Lehmann's bounds on four ¹A₁′ levels of H₆⁴⁺ (centred pentagon, R = 1.25 bohr)

Two electrons move in the continuum around fixed nuclei: H(2), H(3), H(4), H(5) and H(6) go round a regular pentagon, at a distance R from H(1) at its centre, where R = 1.25. In atomic units Ĥ = h₁ + h₂ + 1/r₁₂, with h = −∇²/2 − 1/r_H(1) − 1/r_H(2) − 1/r_H(3) − 1/r_H(4) − 1/r_H(5) − 1/r_H(6). Energies omit the nuclear repulsion, 5·1/1.25 + 5·1/1.469 + 5·1/2.378 ≈ 9.506. The point group is D5h, with H(1) at (0, 0, 0) and H(2) at (1.25, 0, 0) and the others placed by symmetry. In the sector ¹A₁′ (totally symmetric), the levels are E₀ ≤ E₁ ≤ …, with each multiplet counted once. Enclose the lowest few together.

Energy bounds are rounded outwards (lower ones and ρ down, upper ones up), and certified gaps are rounded up. Heights above E₀ and their percentages come from the printed bounds.

The states of h below −0.89 are counted by the eigenvalues above 1 of its Birman–Schwinger kernel. Expanding that in 1224 Sturmians, with a bound on the rest, shows that eigenvalue number 29 is at most 0.966, so there are only 28: 5×a₁′ + 4×e₁′ + 3×a₂″ + 3×e₂′ + 2×e₁″ + e₂″. Gaussian orbitals |i⟩ approximate those, and 2×a₁′ + 2×e₂′ + e₁″ + e₁′ more allow for correlation. Bounds on their residuals prove h ≥ Σ eᵢ|i⟩⟨i| − 0.89(1 − P), where P projects on all 38. These are the main ones used below, with their radius about the centre of charge, their mean inverse distance from each kind of centre (which shows where they sit) and their e:

orbital | √⟨r²⟩ | ⟨1/r_H(1)⟩ | ⟨1/r_H(2)⟩ | e
1a₁′ | 1.07 | 1.39 | 0.80 | −4.271
1e₁′ | 1.50 | 0.81 | 0.77 | −3.144
1a₂″ | 1.67 | 0.75 | 0.58 | −2.452
2a₁′ | 2.02 | 0.94 | 0.59 | −2.226
3a₁′ | 2.4 | 0.51 | 0.47 | −1.677
4a₁′ | 3.7 | 0.48 | 0.35 | −1.242
5a₁′ | 4.4 | 0.31 | 0.29 | −0.988

Without repulsion a configuration has its bare energy, the sum of its e. A state with an electron outside P is only known to lie above −4.271 − 0.89 = −5.161, a ceiling on every bound from these orbitals. Bazley's projection restores part of the repulsion: by Cauchy–Schwarz, 1/r₁₂ is at least the operator that is (Q r₁₂ Q)⁻¹ on a set Q of configurations and 0 elsewhere, so that replacement lowers every level.

Alone in Q, a configuration is lifted by 1/⟨r₁₂⟩, which is less than its true ⟨1/r₁₂⟩, while the others stay at their bare energies. The lowest few are:

sector | configuration | bare | ⟨r₁₂⟩ | bare + 1/⟨r₁₂⟩ | ⟨1/r₁₂⟩
¹A₁′ | (1a₁′)² | −4.271 − 4.271 = −8.542 | 1.379 | −7.82 | 0.941
¹A₁′ | 1a₁′ 2a₁′ | −4.271 − 2.226 = −6.497 | 2.028 | −6.00 | 0.751
¹A₁′ | (1e₁′)² | −3.144 − 3.144 = −6.288 | 1.888 | −5.76 | 0.769
¹A₁′ | 1a₁′ 3a₁′ | −4.271 − 1.677 = −5.948 | 2.429 | −5.54 | 0.504
¹A₁′ | 1a₁′ 4a₁′ | −4.271 − 1.242 = −5.513 | 3.617 | −5.24 | 0.398
¹A₁′ | 1a₁′ 5a₁′ | −4.271 − 0.988 = −5.259 | 4.243 | −5.02 | 0.302
¹A₁′ | (1a₂″)² | −2.452 − 2.452 = −4.904 | 2.168 | −4.44 | 0.608

That projection supplies a ρ ≤ Eₙ. Take the lowest n Ritz functions ψ of K correlated Gaussians, with upper bounds λ and residuals r = (Ĥ − λ)ψ. If their matrix of (Ĥ − x)(Ĥ − ρ) has k negative eigenvalues, then at least k levels lie between x and ρ, so Eₙ₋ₖ > x. That is Lehmann's bound. Even with half its kinetic energy, h is certified to stay above −5.1. So with T the electrons' kinetic energy and any s > 0, Ĥ + c ≥ (T + s)/2 for c = 10.2 + s/2. Dividing the product by Ĥ + c gives a weighted bound, in which (ρ + c)μ takes the place of ‖r‖² when x is near λ, for a certified μ ≥ 2⟨r|(T + s)⁻¹|r⟩. For comparison, "one by one" estimates the gap from applying that to single functions from the top down, each taking as its ρ the better of the result for the level above and Bazley's bound on it.

¹A₁′ has 7·8/2 (a₁′⊗a₁′) + 5·6/2 (e₁′⊗e₁′) + 3·4/2 (a₂″⊗a₂″) + 5·6/2 (e₂′⊗e₂′) + 3·4/2 (e₁″⊗e₁″) + 1·2/2 (e₂″⊗e₂″) = 71 configurations. With Q made from the lowest orbitals:

orbitals | size of Q | E₀ ≥ | E₁ ≥ | E₂ ≥ | E₃ ≥ | E₄ ≥
1 | 1 | −7.817 | −6.497 | −6.288 | −5.948 | −5.513
3 | 2 | −7.790 | −6.497 | −5.948 | −5.721 | −5.513
4 | 3 | −7.785 | −6.497 | −5.948 | −5.721 | −5.513
5 | 5 | −7.756 | −5.963 | −5.948 | −5.680 | −5.513
9 | 7 | −7.754 | −5.963 | −5.948 | −5.650 | −5.513
13 | 14 | −7.747 | −5.951 | −5.654 | −5.513 | −5.508
20 | 24 | −7.741 | −5.932 | −5.646 | −5.507 | −5.259
28 | 41 | −7.739 | −5.928 | −5.644 | −5.493 | −5.196
33 | 56 | −7.726 | −5.899 | −5.631 | −5.490 | −5.166
38 | 71 | −7.716 | −5.886 | −5.624 | −5.479 | −5.162

Take n = 4, ρ = −5.162, s = 2 and c = 11.2. In brackets is each Ritz value's gap to its weighted lower bound, with both rounded outwards:

K | λ₀ | λ₁ | λ₂ | λ₃ | seconds
4 | −7.548 (1.484) | −5.719 (2.351) | −5.467 (2.381) | −5.295 (2.016) | 0.5
8 | −7.648 (0.464) | −5.777 (2.053) | −5.544 (1.258) | −5.347 (1.411) | 1.3
16 | −7.673 (0.051) | −5.825 (1.071) | −5.579 (0.606) | −5.406 (0.680) | 3.4
32 | −7.679 (0.017) | −5.843 (0.086) | −5.595 (0.149) | −5.443 (0.288) | 11
64 | −7.6815 (0.0027) | −5.847 (0.015) | −5.599 (0.025) | −5.449 (0.057) | 37
128 | −7.68191 (0.00039) | −5.8476 (0.0026) | −5.5998 (0.0044) | −5.450 (0.012) | 140

At K = 128, the certified gaps compare with the estimates from the matrix's diagonal alone:

level | ‖r‖²/(ρ − λ) | unweighted gap | μ(ρ + c)/(ρ − λ) | weighted gap | one by one
E₀ | 0.130/2.51991 ≈ 0.052 | 0.053 | 0.000158·6.038/2.51991 ≈ 0.00038 | 0.00039 | 0.00046
E₁ | 0.147/0.6856 ≈ 0.21 | 0.22 | 0.000275·6.038/0.6856 ≈ 0.0024 | 0.0026 | 0.0065
E₂ | 0.132/0.4378 ≈ 0.30 | 0.37 | 0.000314·6.038/0.4378 ≈ 0.0043 | 0.0044 | 0.013
E₃ | 0.149/0.288 ≈ 0.52 | 0.45 | 0.000495·6.038/0.288 ≈ 0.010 | 0.012 | 0.010

level | leading configurations (uncertified) | best enclosure | height above E₀
E₀ | (1a₁′)² 97% | [−7.68230, −7.68191] | —
E₁ | 1a₁′ 2a₁′ 85%, 1a₁′ 4a₁′ 5% | [−5.8502, −5.8476] | [1.83171, 1.83470] (±0.082%)
E₂ | (1e₁′)² 67%, 1a₁′ 3a₁′ 25% | [−5.6042, −5.5998] | [2.07771, 2.08250] (±0.12%)
E₃ | 1a₁′ 3a₁′ 69%, (1e₁′)² 21% | [−5.462, −5.450] | [2.21991, 2.23230] (±0.28%)